A gap by homotopy, when a simple bound is too crude: 4 electrons in 5 orbitals of [H₃C···H···AlH₂]⁺ with H1 1.09 Å from C and 2.84 Å from Al

The reacting complex [H₃C···H···AlH₂]⁺, with H1 1.09 Å from C and 2.84 Å from Al, in a straight line. Bond lengths in Å: Al–H8 1.55. We keep 4 electrons in 5 localized RHF/6-31G* orbitals, and freeze the other 20. Filled in the mean field: 1 = σ(H1–C), 2 = σ(Al–H8). Empty: 3 = p(Al), 4 = σ*(Al–H8), 5 = σ*(H1–C).
H = Σ h_pq E_pq + ½ Σ (pq|rs) (E_pq E_rs − δ_qr E_ps), where E_pq = a†_p↑ a_q↑ + a†_p↓ a_q↓. It is defined by these rounded integrals, in millihartree, with h_pq = h_qp and (pq|rs) = (qp|rs) = (rs|pq). Any others are small, and are set to zero.
h11 = −1786, h22 = −1560, h33 = −1117, h44 = −995, h55 = −892, h12 = −2, h13 = −39, h14 = −2, h15 = −56, h23 = 19, h24 = 62, h25 = 1, h34 = 131, h35 = 64, h45 = 4
(11|11) = 668, (11|22) = 143, (11|33) = 210, (11|44) = 152, (11|55) = 627, (22|22) = 538, (22|33) = 285, (22|44) = 476, (22|55) = 139, (33|33) = 327, (33|44) = 281, (33|55) = 203, (44|44) = 461, (44|55) = 148, (55|55) = 640
(13|13) = 13, (14|14) = 1, (15|15) = 154, (23|23) = 24, (24|24) = 119, (34|34) = 24, (35|35) = 5
(11|12) = −2, (11|13) = 64, (11|14) = −9, (11|15) = 22, (11|23) = −19, (11|24) = 16, (11|25) = 3, (11|34) = −14, (11|35) = 2, (11|45) = −4, (22|12) = −4, (22|13) = −13, (22|14) = 7, (22|15) = 17, (22|23) = 19, (22|24) = −93, (22|25) = −5, (22|34) = −9, (22|35) = 10, (22|45) = 1, (33|12) = 3, (33|13) = −16, (33|14) = 3, (33|15) = 33, (33|23) = −11, (33|24) = 29, (33|25) = −2, (33|34) = −9, (33|35) = 7, (33|45) = −2, (44|12) = −2, (44|13) = −14, (44|14) = 7, (44|15) = 19, (44|23) = 6, (44|24) = −98, (44|25) = −5, (44|34) = −10, (44|35) = 8, (44|45) = 1, (55|12) = −2, (55|13) = 58, (55|14) = −9, (55|15) = 4, (55|23) = −18, (55|24) = 15, (55|25) = 4, (55|34) = −14, (55|35) = −2, (55|45) = −3
(12|13) = −1, (12|15) = 2, (12|23) = −2, (12|24) = 3, (12|34) = −1, (13|14) = −2, (13|15) = −2, (13|23) = 2, (13|24) = −3, (13|25) = 1, (13|34) = 2, (13|35) = 1, (14|15) = −1, (14|23) = −1, (14|24) = −2, (14|34) = −2, (15|23) = −5, (15|24) = 4, (15|25) = −1, (15|34) = −4, (15|35) = 20, (15|45) = −3, (23|24) = −14, (23|25) = 1, (23|34) = 18, (23|35) = 1, (23|45) = 2, (24|25) = 1, (24|34) = −8, (24|35) = 1, (24|45) = −3, (25|34) = 1, (34|35) = 1, (34|45) = 2

The aim is a proved window on the lowest singlet level, starting from an operator below H whose levels can be written down. The exact low levels and their states were computed first, by diagonalization. No proof relies on them, but they were used to pose the problem, and help to choose where to start, which bounds to try or keep and when to stop. A ket such as |2ud00⟩ is the normalized, spin-adapted configuration with those occupations n1, n2, …, where u and d are single electrons that raise and lower the running spin by ½ (Condon–Shortley phases, creators in orbital order). Numbers are shown rounded, so 0.00 need not be exactly zero, and bounds are rounded outwards. Any number whose inputs aren't all shown comes from unrounded values, and a list of the lowest or largest may stop within a tie.

Setting up
E₁ ≤ E₂ ≤ … are the levels of H on the 50 singlet configurations of 4 electrons.
Measure energies from ⟨22000|H|22000⟩ = 2h11 + 2h22 + (11|11) + (22|22) + 4(11|22) = −2·1786 − 2·1560 + 668 + 538 + 4·143 = −4914. The mean field of |22000⟩, F_pq = h_pq + Σ_r n_r [(pq|rr) − ½(pr|rq)], has F11 = −832, F22 = −736, F33 = −164, F44 = 141, F55 = 486, F12 = −8, F34 = 101 and F35 = 89, with the rest at most 2 in size.
The lowest diagonal energies:
  |22000⟩ at 0
  ⟨2ud00|H|2ud00⟩ = F33 − F22 − (22|33) + 2(23|23) = −164 + 736 − 285 + 2·24 = 335 (σ(Al–H8) → p(Al))
  ⟨u2d00|H|u2d00⟩ = F33 − F11 − (11|33) + 2(13|13) = −164 + 832 − 210 + 2·13 = 484 (σ(H1–C) → p(Al))
  |2u0d0⟩ at 639, |ud200⟩ at 757, |u20d0⟩ at 823

A trial state for E₁
Let ψ be the normalized lowest state in a trial space of selected configurations, with the mean μ (an upper bound), the residual r = (H − μ)ψ and the variance σ² = |r|². Select |22000⟩. Then μ = 0.0 and σ² = 39300. Adding a configuration f, with residual r and Δ = H_ff − μ, should lower μ by the second-order gain √(Δ²/4 + r²) − Δ/2 ≈ r²/Δ. Each addition cancels its share of σ², but brings new residuals.
Candidates to add:
  |20020⟩ (σ(Al–H8)² → σ*(Al–H8)²): r = 119, Δ = 1087, gain 13, share 36%
  |02002⟩ (σ(H1–C)² → σ*(H1–C)²): r = 154, Δ = 1744, gain 13, share 60%
Add both. Then μ = −26.1 and σ² = 2860. If the first level is E and the second is at least β > μ, then ⟨(H − E)(H − β)⟩ ≥ 0 gives Temple's bound E ≥ μ − σ²/(β − μ), whose last term is the loss.

Dropping every square
For any occupations ν, put ρ_pp = n_p − ν_p and, for p < q, ρ_pq = E_pq + E_qp. With a and b running over these pairs, H = c + Σ u_a ρ_a + W, where W = ½ Σ (a|b) ρ_a ρ_b and u_pq = h_pq + Σ_r [ν_r (pq|rr) − ½(pr|rq)]. Any part of W with a positive definite matrix is a sum of squares and can be dropped, as in Onsager's argument.
Take ν from |22000⟩, so that u_pq = F_pq + ½ Σ_r (ν_r − 1)(pr|rq):
  u11 = −832 + ½(668 − 13 − 1 − 154) = −582
  u22 = −736 + ½(538 − 24 − 119) = −538.5
  u33 = −164 + ½(13 + 24 − 327 − 24 − 5) = −323.5
  u44 = 141 + ½(1 + 119 − 24 − 461) = −41.5
  u55 = 486 + ½(154 − 5 − 640) = 240.5
  u13 = 1 + ½(64 − 2 + 16 + 2 − 20) = 31
  u12 = −10.5, u14 = −6, u15 = 8.5, u23 = 19.5, u24 = −5.5, u25 = −2.5, u34 = 102.5, u35 = 85, u45 = −1.5
There W has the mean ½ Σ (pq|pq)⟨ρ_pq²⟩ = 13 + 1 + 154 + 24 + 119 = 311, so c = −311. The rounded matrix (a|b) is positive definite, by an exact check, once 1 is added to each (pq|pq) with p < q. As ρ_pq² ≤ 4, this shows that W ≥ −½·1·4·10 = −20. That leaves the one-electron operator 1910 + Σ u_pq E_pq. Rotating the orbitals to diagonalize u turns its diagonal into −589.8, −537.0, −361.6, −10.5 and 253.9. The lowest fillings in this sector:
  22000, one singlet: 1910 − 2·589.8 − 2·537.0 = −343.6
  21100, one singlet: −343.6 + 537.0 − 361.6 = −168.2
  12100, one singlet: −343.6 + 589.8 − 361.6 = −115.4
  20200, one singlet: −343.6 + 2·537.0 − 2·361.6 = 7.2
  11200, one singlet: −343.64 + 589.81 + 537.01 − 2·361.607 = 59.97
  02200, one singlet: −343.6 + 2·589.8 − 2·361.6 = 112.8
  21010, one singlet: −343.6 + 537.0 − 10.5 = 182.9
So E₁ ≥ −344, E₂ ≥ −169, E₅ ≥ 59 and E₆ ≥ 112. With β = −169, which isn't above μ, there's no bound yet.

Putting the squares back gradually
Call that one-electron operator B. As V = H − B ≥ 0, every level of H(s) = B + sV rises with s. So start from a level of B that is high enough, and raise s, so that the level below rises towards it. A lower bound on that level there holds for all larger s, which leaves one level fewer to follow (Goerisch's and Plum's homotopy).
The eigenvalues θ₁ ≤ θ₂ ≤ … of H in a trial space of selected configurations (Ritz values) bound the levels from above. Their unit vectors φ_k, with the largest coefficient positive, have residuals r_k = (H − θ_k)φ_k outside that space. Lehmann's bound is Temple's for m states at once. If level m + 1 is at least β > θ_m, then levels 1 to m are at least the eigenvalues, in order, of the matrix L_kl = θ_k δ_kl − r_k·r_l/√((β − θ_k)(β − θ_l)). For every s, select the 44 configurations with at most three electrons moved from |22000⟩. Each bound is L's top eigenvalue. At each stage, scan all the remaining s up to 1, in steps of 0.02, and take the one with the highest bound plus 15s, which favours long steps. The rows show that s, up to two others near it and the one nearest the estimate. The homotopy was run from each of B's levels 3 to 8, in each of two trial spaces. The run below was picked, among those of at most four stages that raise s at least twice, for a wide gap at a low cost. A run with more stages reached β = 68 (computed).
At s = 0, θ₅ = 60 belongs to 0.76|ud200⟩ − 0.34|udud0⟩ + …, in which ⟨V⟩ = 685. So it should reach β = 112 near s = 52/685 = 0.08. From the scan:
  s = 0: θ₅ = 60.0, L55 = 59.97 − 0.0173/52.0 = 59.97, level 5 ≥ 59
  s = 0.06: θ₅ = 98.4, L55 = 98.4 − 12.6/13.6 = 97.5, level 5 ≥ 97
  s = 0.08: θ₅ = 110.6, L55 = 110.65 − 24.1/1.35 = 92.8, the other entries lift the top eigenvalue to 94.3, level 5 ≥ 94
  s = 0.1: θ₅ = 122.7, too far
Take s = 0.06, so E₅ ≥ 97.
At s = 0.06, θ₄ = 53 belongs to 0.81|20200⟩ − 0.38|20ud0⟩ + …, in which ⟨V⟩ = 757. So it should reach β = 97 near s = 0.06 + 44/757 = 0.12. From the scan:
  s = 0.08: θ₄ = 67.7, L44 = 67.7 − 114/29.3 = 63.8, level 4 ≥ 63
  s = 0.1: θ₄ = 82.8, L44 = 82.8 − 177/14.2 = 70.3, level 4 ≥ 70
  s = 0.12: θ₄ = 97.9, too far
Take s = 0.1, so E₄ ≥ 70.
At s = 0.1, θ₃ = −57 belongs to 0.90|u2d00⟩ − 0.28|u20d0⟩ + …, in which ⟨V⟩ = 566. So it should reach β = 70 near s = 0.1 + 127/566 = 0.32. From the scan:
  s = 0.2: θ₃ = −1.6, L33 = −1.646 − 1.11/71.6 = −1.7, level 3 ≥ −2
  s = 0.24: θ₃ = 20.1, L33 = 20.1 − 0.716/49.9 = 20.1, level 3 ≥ 20
  s = 0.32: θ₃ = 63.0, L33 = 63.04 − 1.69/6.96 = 62.8, level 3 ≥ 62
Take s = 0.32, so E₃ ≥ 62.
At s = 0.32, θ₂ = −17 belongs to 0.93|2ud00⟩ − 0.27|2u0d0⟩ + …, in which ⟨V⟩ = 436. So it should reach β = 62 near s = 0.32 + 79/436 = 0.50. From the scan:
  s = 0.42: θ₂ = 26.0, L22 = 26.0 − 88.7/36.0 = 23.5, level 2 ≥ 23
  s = 0.48: θ₂ = 50.9, L22 = 50.9 − 162/11.1 = 36.3, level 2 ≥ 36
  s = 0.5: θ₂ = 59.1, L22 = 59.117 − 193.8/2.883 = −8.1, level 2 ≥ −9
Take s = 0.48, so E₂ ≥ 36.

Closing the window on E₁
With β = 36, E₁ ≥ −26.1 − 2860/62.1 = −73. From here, aim for a window of at most 5 on E₁.

Improving the trial state for E₁
The largest |r| are 34 on |20ud0⟩, 27 on |00022⟩ and 21 on |20200⟩. Totals above each cut:
  above 20: three configurations, gain 1.9, share 81%
  above 10: five configurations, gain 2.2, share 92%
  above 5: seven configurations, gain 2.3, share 96%
  above 3: 11 configurations, gain 2.3, share 98%
This step's goal is to bring the window on E₁ below 4.6. Of the cuts on |r| that were tried (30, 20, 10 and 5), take the highest that meets the goal. Add all above 5, and then any whose new residuals are above it, which takes the trial space from three to 15 configurations. Then μ = −29.04 and σ² = 143. So E₁ ≥ −29.039 − 143/65.0 = −31.24.

Result
So E₁ lies in [−31.24, −29.03], a window of 2.21. Diagonalization gives E₁ = −29.154 and E₂ = 249 (computed).

A second case: 5 electrons in a doublet, with the same Hamiltonian

The aim is a proved window on the lowest doublet level, starting from an operator below H whose levels can be written down. Again the exact levels and states were used to pose the problem, and help to choose where to start, which bounds to try or keep and when to stop.

Setting up
E₁ ≤ E₂ ≤ … are the levels of H on the 75 doublet configurations of 5 electrons.
Measure energies from ⟨22u00|H|22u00⟩ = 2h11 + 2h22 + h33 + (11|11) + (22|22) + 4(11|22) + 2(11|33) + 2(22|33) − (13|13) − (23|23) = −2·1786 − 2·1560 − 1117 + 668 + 538 + 4·143 + 2·210 + 2·285 − 13 − 24 = −5078. The mean field of |22u00⟩ has F11 = −628.5, F22 = −463, F33 = −0.5, F44 = 410, F55 = 686.5, F15 = 32.5, F24 = 21, F34 = 96.5 and F35 = 92.5, with the rest at most 7 in size.
The lowest diagonal energies:
  |22u00⟩ at 0
  ⟨220u0|H|220u0⟩ = F44 − F33 + ½(33|33) − (33|44) + ½(34|34) = 410 + 0.5 + ½·327 − 281 + ½·24 = 305 (p(Al) → σ*(Al–H8))
  ⟨2u200|H|2u200⟩ = F33 − F22 + ½(33|33) − (22|33) + ½(23|23) = −0.5 + 463 + ½·327 − 285 + ½·24 = 353 (σ(Al–H8) → p(Al))
  |2udu0⟩ at 492.5, |2uud0⟩ at 587.5, |u2200⟩ at 588

A trial state for E₁
Select |22u00⟩. Then μ = 0.0 and σ² = 60700.
Candidates to add:
  |220u0⟩: r = 101, Δ = 305, gain 30, share 17%
  |2200u⟩ (p(Al) → σ*(H1–C)): r = 89, Δ = 650, gain 12, share 13%
  |2uud0⟩: r = −37, Δ = 587.5, gain 2.3, share 2%
  |20u20⟩ (σ(Al–H8)² → σ*(Al–H8)²): r = 119, Δ = 1079, gain 13, share 23%
  |u2u0d⟩: r = −40.4, Δ = 917.5, gain 1.8, share 3%
  |02u02⟩ (σ(H1–C)² → σ*(H1–C)²): r = 154, Δ = 1738, gain 14, share 39%
Add all but |2uud0⟩ and |u2u0d⟩, the best four of these for μ. Then μ = −63.6 and σ² = 8760.

Dropping every square
Take ν from |22u00⟩, so that u_pq = F_pq + ½ Σ_r (ν_r − 1)(pr|rq):
  u11 = −628.5 + ½(668 − 1 − 154) = −372
  u22 = −463 + ½(538 − 119) = −253.5
  u33 = −0.5 + ½(13 + 24 − 24 − 5) = 3.5
  u44 = 410 + ½(1 + 119 − 461) = 239.5
  u55 = 686.5 + ½(154 − 640) = 443.5
  u13 = −7 + ½(64 − 2 + 2 − 20) = 15
  u12 = −7.5, u14 = −3, u15 = 41.5, u23 = 8.5, u24 = 23.5, u25 = −4.5, u34 = 93.5, u35 = 92, u45 = −3.5
There W has the mean ½ Σ (pq|pq)⟨ρ_pq²⟩ = ½·13 + 1 + 154 + ½·24 + 119 + ½·24 + ½·5 = 307, so c = −307. The rounded matrix (a|b) is positive definite, by an exact check, once 1 is added to each (pq|pq) with p < q. As ρ_pq² ≤ 4, this shows that W ≥ −½·1·4·10 = −20. That leaves the one-electron operator 920.5 + Σ u_pq E_pq. Rotating the orbitals to diagonalize u turns its diagonal into −374.9, −254.3, −44.8, 269.7 and 465.3. The lowest fillings in this sector:
  22100, one doublet: 920.5 − 2·374.9 − 2·254.3 − 44.8 = −382.7
  21200, one doublet: −382.7 + 254.3 − 44.8 = −173.2
  22010, one doublet: −382.7 + 44.8 + 269.7 = −68.2
  12200, one doublet: −382.7 + 374.9 − 44.8 = −52.6
  22001, one doublet: −382.7 + 44.8 + 465.3 = 127.4
  21110, two doublets: −382.7 + 254.3 + 269.7 = 141.3
So E₁ ≥ −383, E₂ ≥ −174, E₄ ≥ −53 and E₅ ≥ 127. With β = −174, which isn't above μ, there's no bound yet.

Putting the squares back gradually
For every s, select the 70 configurations with at most three electrons moved from |22u00⟩. The homotopy was run from each of B's levels 3 to 8, in each of two trial spaces. The run below was picked, among those of at most four stages that raise s at least twice, for a wide gap at a low cost. A run with more stages reached β = 108 (computed).
At s = 0, θ₄ = −52.6 belongs to 0.87|u2200⟩ − 0.35|u2ud0⟩ + …, in which ⟨V⟩ = 537. So it should reach β = 127 near s = 179.6/537 = 0.33. From the scan:
  s = 0.26: θ₄ = 84.9, L44 = 84.9 − 7.49/42.1 = 84.7, level 4 ≥ 84
  s = 0.32: θ₄ = 116.0, L44 = 116.0 − 11.5/11.0 = 114.95, level 4 ≥ 114
  s = 0.34: θ₄ = 126.3, L44 = 126.304 − 13.1/0.696 = 107.5, level 4 ≥ 107
  s = 0.36: θ₄ = 136.6, too far
Take s = 0.32, so E₄ ≥ 114.
At s = 0.32, θ₃ = 58 belongs to 0.95|220u0⟩ + 0.28|22u00⟩ + …, in which ⟨V⟩ = 373. So it should reach β = 114 near s = 0.32 + 56/373 = 0.47. From the scan:
  s = 0.4: θ₃ = 87.5, L33 = 87.5 − 42.1/26.5 = 85.9, level 3 ≥ 85
  s = 0.44: θ₃ = 101.9, L33 = 101.9 − 67.5/12.1 = 96.3, level 3 ≥ 96
  s = 0.46: θ₃ = 109.1, L33 = 109.09 − 83.8/4.91 = 92.0, level 3 ≥ 92
  s = 0.48: θ₃ = 116.2, too far
Take s = 0.44, so E₃ ≥ 96.
At s = 0.44, θ₂ = 4 belongs to 0.85|2u200⟩ − 0.35|2uud0⟩ + …, in which ⟨V⟩ = 384. So it should reach β = 96 near s = 0.44 + 92/384 = 0.68. From the scan:
  s = 0.58: θ₂ = 56.8, L22 = 56.79 − 280/39.2 = 49.6, level 2 ≥ 49
  s = 0.62: θ₂ = 71.7, L22 = 71.7 − 334.3/24.3 = 57.9, level 2 ≥ 57
  s = 0.64: θ₂ = 79.1, L22 = 79.1 − 364/16.9 = 57.6, level 2 ≥ 57
  s = 0.68: θ₂ = 93.9, L22 = 93.855 − 427.3/2.145 = −105.4, level 2 ≥ −106
Take s = 0.62, so E₂ ≥ 57.

Closing the window on E₁
With β = 57, E₁ ≥ −63.6 − 8760/120.6 = −137. From here, aim for a window of at most 10 on E₁.

Improving the trial state for E₁
The largest |r| are 48 on |020u2⟩, 36 on |2uud0⟩ and 35 on |u2u0d⟩. Totals above each cut:
  above 30: three configurations, gain 4.4, share 56%
  above 20: seven configurations, gain 6.2, share 83%
  above 10: 11 configurations, gain 7.6, share 94%
  above 5: 15 configurations, gain 7.8, share 97%
This step's goal is to bring the window on E₁ below 9.2. Of the cuts on |r| that were tried (30, 20 and 10), take the highest that meets the goal. Add all above 10, and then any whose new residuals are above it, which takes the trial space from five to 19 configurations. Then μ = −71.5 and σ² = 746. So E₁ ≥ −71.49 − 746/128.5 = −77.3.

Result
So E₁ lies in [−77.3, −71.4], a window of 5.9. Diagonalization gives E₁ = −72.02 and E₂ = 208 (computed).